A donor in a flat parabolic dot and a perpendicular magnetic field

The confinement has ω_x = 0.25 and ω_y = 1, and B = 3 lies along z. In effective atomic units and without spin, H = ½(p + A)² + 0.03125x² + ½y² − 1/r, with A = (−2.4y, 0.6x). Enclose E, the lowest level with even parity under (x, y) → (−x, −y), in the 2D continuum.

Bounds, including intermediate ones, are rounded outwards (lower ones down, upper ones up). Gaps and percentages come from the printed numbers.

Expanded, H = H₀ − 1/r with H₀ = ½p² + 0.21125x² + 3.38y² + 0.6x p_y − 2.4y p_x. Its normal modes have Ω⁴ − 10.0625Ω² + 0.0625 = 0, or Ω = 0.07884 and 3.171. So its spectrum in the sector starts at E₀ = 1.625.

By the diamagnetic inequality, 0.48(p + A)² − 1/r ≥ −2/0.96. The rest of H is at least 0.138, so E ≥ −1.946. Giving 0.07p² to the attraction puts its level n = 1/2 at −2/0.14. Then H₀ − 0.07p² has Ω⁴ − 9.057Ω² + 1.796e-4 = 0, or Ω = 0.004453 and 3.009, so it's at least 1.506. Together, E ≥ −12.780. From above, the trial function e^(−λr) with n, m = 1/2, 0 has ⟨H⟩ ≈ 0.5λ² − 2λ + 2.693/λ², and λ = 2.4 gives E ≤ −1.452.

To prove E ≥ ε, show that H − ε has no negative eigenvalue. For a share t of the kinetic energy, write H − ε = [t(p² + λ²)/2 − 1/r] + W. The bracket is diagonal in the Sturmians, which are Coulomb functions with the common exponent λ and ⟨1/r⟩ = 1. Its entries are tλn − 1, with n = radial nodes + |m| + ½, so only the first few are negative. If W ≥ 0, then W ≥ WP(PWP)⁻¹PW for any projector P (Aronszajn), and with P on a few Sturmians that leaves a finite matrix. For one function φ, with w = ⟨s, Wφ⟩ on each Sturmian s, the determinant changes sign, so that one negative eigenvalue is lifted, if ⟨φ, Wφ⟩ + Σw²/(tλn − 1) < 0. Sturmians left out of a table have w = 0.

Take t = 0.143, λ = 8 and ε = −3.1. Then H₀ − 0.0715p² has Ω⁴ − 9.035Ω² + 6.939e-5 = 0, or Ω = 0.002771 and 3.006, so it's at least 1.5043. That is at least ε + tλ²/2 = 1.476, so W ≥ 0. For the single Sturmian φ with n, m = 1/2, 0,
  Wφ = [3.428/r − 28.9 + 0.21125x² + 3.38y² + 0.6x p_y − 2.4y p_x]φ.
The table has each operator's element between s and φ at λ = 1. By scaling, w is their sum with the weights −28.9/8 = −3.6125, 0.21125/8³ ≈ 4.1260e-4, 3.38/8³ ≈ 0.0066016, 0.6/8 = 0.075 and −2.4/8 = −0.3, plus 3.428 for s = φ.
s (n, m) | overlap | x² | y² | x p_y | y p_x | w | tλn − 1 | w²/(tλn − 1)
1/2, 0 | 1/2 | 3/8 | 3/8 | 0 | 0 | 1.624 | −0.428 | −6.162
3/2, 0 | −1/2 | −9/8 | −9/8 | 0 | 0 | 1.798 | 0.716 | 4.515
5/2, 0 | 0 | 9/8 | 9/8 | 0 | 0 | 0.007891 | 1.86 | 3.3e-5
5/2, 2 | 0 | 5√6/16 | −5√6/16 | √6/8 | √6/8 | −0.07363 | 1.86 | 0.0029
5/2, −2 | 0 | 5√6/16 | −5√6/16 | −√6/8 | −√6/8 | 0.06415 | 1.86 | 0.0022
7/2, 0 | 0 | −3/8 | −3/8 | 0 | 0 | −0.002630 | 3.004 | 2.3e-6
7/2, 2 | 0 | −√30/16 | √30/16 | 0 | 0 | 0.002119 | 3.004 | 1.5e-6
7/2, −2 | 0 | −√30/16 | √30/16 | 0 | 0 | 0.002119 | 3.004 | 1.5e-6
The last column and ⟨φ, Wφ⟩ = 1.624 add up to −0.018 < 0. That lifts the bracket's only negative entry, so E ≥ −3.1.

A mixture φ = Σ c·s does better, at t = 0.1, λ = 8 and ε = −1.84. Then H₀ − 0.05p² has Ω⁴ − 9.34425Ω² + 0.006561 = 0, or Ω = 0.0264990 and 3.05672, so it's at least 1.5416. That covers ε + tλ²/2 = 1.36. With ⟨X⟩ for ⟨s, Xφ⟩ at λ = 8,
  w = ⟨s, Wφ⟩ = 7.2·n·c − 30.16⟨1⟩ + 0.21125⟨x²⟩ + 3.38⟨y²⟩ + 0.6⟨x p_y⟩ − 2.4⟨y p_x⟩.
s (n, m) | c | ⟨1⟩ | ⟨x²⟩ | ⟨y²⟩ | ⟨x p_y⟩ | ⟨y p_x⟩ | w | tλn − 1 | w²/(tλn − 1)
1/2, 0 | 10 | 0.87500 | 0.018311 | 0.018311 | 0 | 0 | 9.6758 | −0.6 | −156.04
3/2, 0 | −4 | −1.5000 | −0.075439 | −0.075439 | 0 | 0 | 1.7691 | 0.2 | 15.649
5/2, 0 | 1 | 0.81250 | 0.12378 | 0.12378 | 0 | 0 | −6.0605 | 1 | 36.730
5/2, 2 | 0 | 0 | 0.059802 | −0.059802 | 0.68892 | 0.68892 | −1.4296 | 1 | 2.0438
5/2, −2 | 0 | 0 | 0.059802 | −0.059802 | −0.68892 | −0.68892 | 1.0506 | 1 | 1.1038
7/2, 0 | 0 | −0.18750 | −0.10181 | −0.10181 | 0 | 0 | 5.2894 | 1.8 | 15.543
7/2, 2 | 0 | 0 | −0.062849 | 0.062849 | −0.51349 | −0.51349 | 1.1234 | 1.8 | 0.701
7/2, −2 | 0 | 0 | −0.062849 | 0.062849 | 0.51349 | 0.51349 | −0.72513 | 1.8 | 0.292
9/2, 0 | 0 | 0 | 0.042480 | 0.042480 | 0 | 0 | 0.15256 | 2.6 | 0.00895
9/2, 2 | 0 | 0 | 0.028952 | −0.028952 | 0.14823 | 0.14823 | −0.35856 | 2.6 | 0.0494
9/2, −2 | 0 | 0 | 0.028952 | −0.028952 | −0.14823 | −0.14823 | 0.17507 | 2.6 | 0.0118
11/2, 0 | 0 | 0 | −0.0073242 | −0.0073242 | 0 | 0 | −0.026303 | 3.4 | 2.03e-4
11/2, 2 | 0 | 0 | −0.0053069 | 0.0053069 | 0 | 0 | 0.016816 | 3.4 | 8.32e-5
11/2, −2 | 0 | 0 | −0.0053069 | 0.0053069 | 0 | 0 | 0.016816 | 3.4 | 8.32e-5
Here Σ cw = 83.62 and the last column sums to −83.91. Their total is negative, so E ≥ −1.84.

Now P takes all Sturmians with n ≤ N. The upper bound is Rayleigh–Ritz's in the same shells, with its own λ, and both are checked in interval arithmetic.
N | functions | λ | t | lower | upper | gap/binding | seconds, given λ
1/2 | 1 | 8 | 0.143 | −3.1 | −1.45 | 0.51 | 0.03
3/2 | 2 | 7 | 0.138 | −1.89 | −1.49 | 0.12 | 0.03
5/2 | 5 | 7 | 0.13 | −1.670 | −1.588 | 0.025 | 0.01
9/2 | 13 | 7 | 0.1274 | −1.6046 | −1.5999 | 0.0015 | 0.03
13/2 | 25 | 7 | 0.1273 | −1.60165 | −1.601142 | 1.6e-4 | 0.06
19/2 | 50 | 6 | 0.14 | −1.601242 | −1.6012235 | 5.7e-6 | 0.03
27/2 | 98 | 6 | 0.14 | −1.601225614 | −1.601225517 | 3.0e-8 | 0.06
The binding energy obeys 3.226225517 ≤ E₀ − E ≤ 3.226225614, and relative gaps use its lower end. The earlier lower bounds fall short of the best upper one by 11% (diamagnetic inequality), 346% (shared kinetic energy), 46% (one-function projection) and 7.4% (mixture).

Perturbation theory from −2 adds 0.6734 at first order, and −0.5006 (|m| = 0) and −0.3602 (|m| = 2) at second order. Its total, −2.187, is below the best lower bound by 18% of the binding energy.

Keeping only the lowest angular momenta, at N = 13/2 and the same λ, with t searched afresh:
max abs(m) | its weight in ψ at N = 27/2 (uncertified) | lower | upper
0 | 0.9865 | −1.656 | −1.505
2 | 0.0132 | −1.6034 | −1.5978
4 | 2.7e-4 | −1.60168 | −1.60099

The best Ritz function's moments (uncertified), with the first trial's in brackets, are ⟨1/r⟩ ≈ 4.54 (4.80), ⟨x²⟩ ≈ 0.126 (0.130), ⟨y²⟩ ≈ 0.117 (0.130) and ⟨L_z⟩ ≈ 0.00718 (0).

Varying a factor on the confining frequencies:
factor | E₀ | binding at least | at most
0.3 | 1.512 | 3.1716 | 3.1717
0.7 | 1.5625 | 3.1961 | 3.1962
1 | 1.625 | 3.2262 | 3.2263
1.4 | 1.737 | 3.2795 | 3.2797

The sector's lowest level of H + gy² is concave in g, and its slope is the mean ⟨y²⟩. So the chords between lower bounds at ±g and E ≤ −1.601225517 enclose that mean.
g | lower at g | lower at −g | mean ≥ | ≤
0.009 | −1.600173096 | −1.602279457 | 0.11693 | 0.11711
0.0009 | −1.601120303 | −1.601330939 | 0.11690 | 0.11714
0.00009 | −1.601215083 | −1.601236146 | 0.1159 | 0.1181